Inner projections for two charged anyons with statistics parameter 3/4 in a trap

Two anyons in a plane gain the phase exp(iπα), α = 3/4, on exchange, and their wavefunction vanishes at contact. They have H = ½(p₁² + p₂² + r₁² + r₂²) + V in oscillator units, with V = 2/r at distance r. E is the second level with relative angular momentum −2 + α and an unexcited centre of mass.

Bounds are rounded outwards (lower ones down, upper ones up). Gaps come from the printed numbers.

Write the state as f(r) times the free r^(5/4) exp(−r²/4). On f, H = 13/4 + K + V, and means ⟨…⟩ have the weight r^(7/2) exp(−r²/2). Here Krᵏ = k rᵏ − k(k + 5/2) rᵏ⁻², so Kr = −(7/2)/r + r and Kr² = −9 + 2r². Its levels are 0, 2, 4, 6, … ⟨Krᵏ⟩ = 0 and ⟨r⟩ = μ = √2 Γ(11/4)/Γ(9/4) ≈ 2.007553 give ⟨r⁻¹⟩ = (2/7)μ, ⟨r²⟩ = 9/2, ⟨r³⟩ = (11/2)μ, ⟨r⁴⟩ = 117/4 and ⟨r⁵⟩ = (165/4)μ.

Schwarz's inequality gives V ≥ |g⟩⟨g|/⟨g²/V⟩ for any g. Choosing g = (K − ε)f makes this weaker repulsion solvable: it lifts as many of K's levels above ε as the quadratic form G = ⟨fg⟩ + ⟨g²/V⟩ has negative directions. Try f = 1 − (2/9)r², with Kf = 2 − (4/9)r² and 1/V = r/2:
⟨f²⟩ = ⟨1 − (4/9)r² + (4/81)r⁴⟩ = 1 − 2 + 13/9 = 4/9
⟨rf²⟩ = ⟨r − (4/9)r³ + (4/81)r⁵⟩ = μ − (22/9)μ + (55/27)μ = (16/27)μ.
So G ≈ 0.59483(ε − 2)² − 0.44444(ε − 2), negative from 2.000 to 2.747. Hence E − 13/4 ≥ 2.747.

At ε = 2.942, one of two levels must be lifted:
f = 1 + 1.455r − 0.8153r²
g = −5.0925/r + 4.3957 − 2.82561r + 0.7680126r²
⟨fg⟩ ≈ ⟨−5.0925/r − 3.0138875 + 7.7220488r − 6.9270642r² + 3.4211782r³ − 0.62616067r⁴⟩ ≈ −2.14436
⟨g²/V⟩ ≈ ⟨12.966778/r − 22.385102 + 24.050508r − 16.331638r² + 7.3679889r³ − 2.1701041r⁴ + 0.29492168r⁵⟩ ≈ 2.14410.
G ≈ −0.00026 < 0, so E − 13/4 ≥ 2.942. Bazley's projection on 2, 3, 4, 8 and 16 of K's eigenfunctions gives 2.856, 2.931, 2.949, 2.9657 and 2.9697.

Building f from the first n of 1, r, r², …, with Rayleigh–Ritz in the same, encloses E − 13/4. Gaps are relative to V's shift of this level, about 0.971.
n | lower | upper | gap | time
3 | 2.942 | 2.983 | 4.2% | 10 ms
4 | 2.97135635 | 2.97135728 | 9.6×10⁻⁵% | 10 ms
6 | 2.97135714166 | 2.97135714192 | 2.7×10⁻⁸% | 20 ms
So 6.22135714166 ≤ E ≤ 6.22135714192.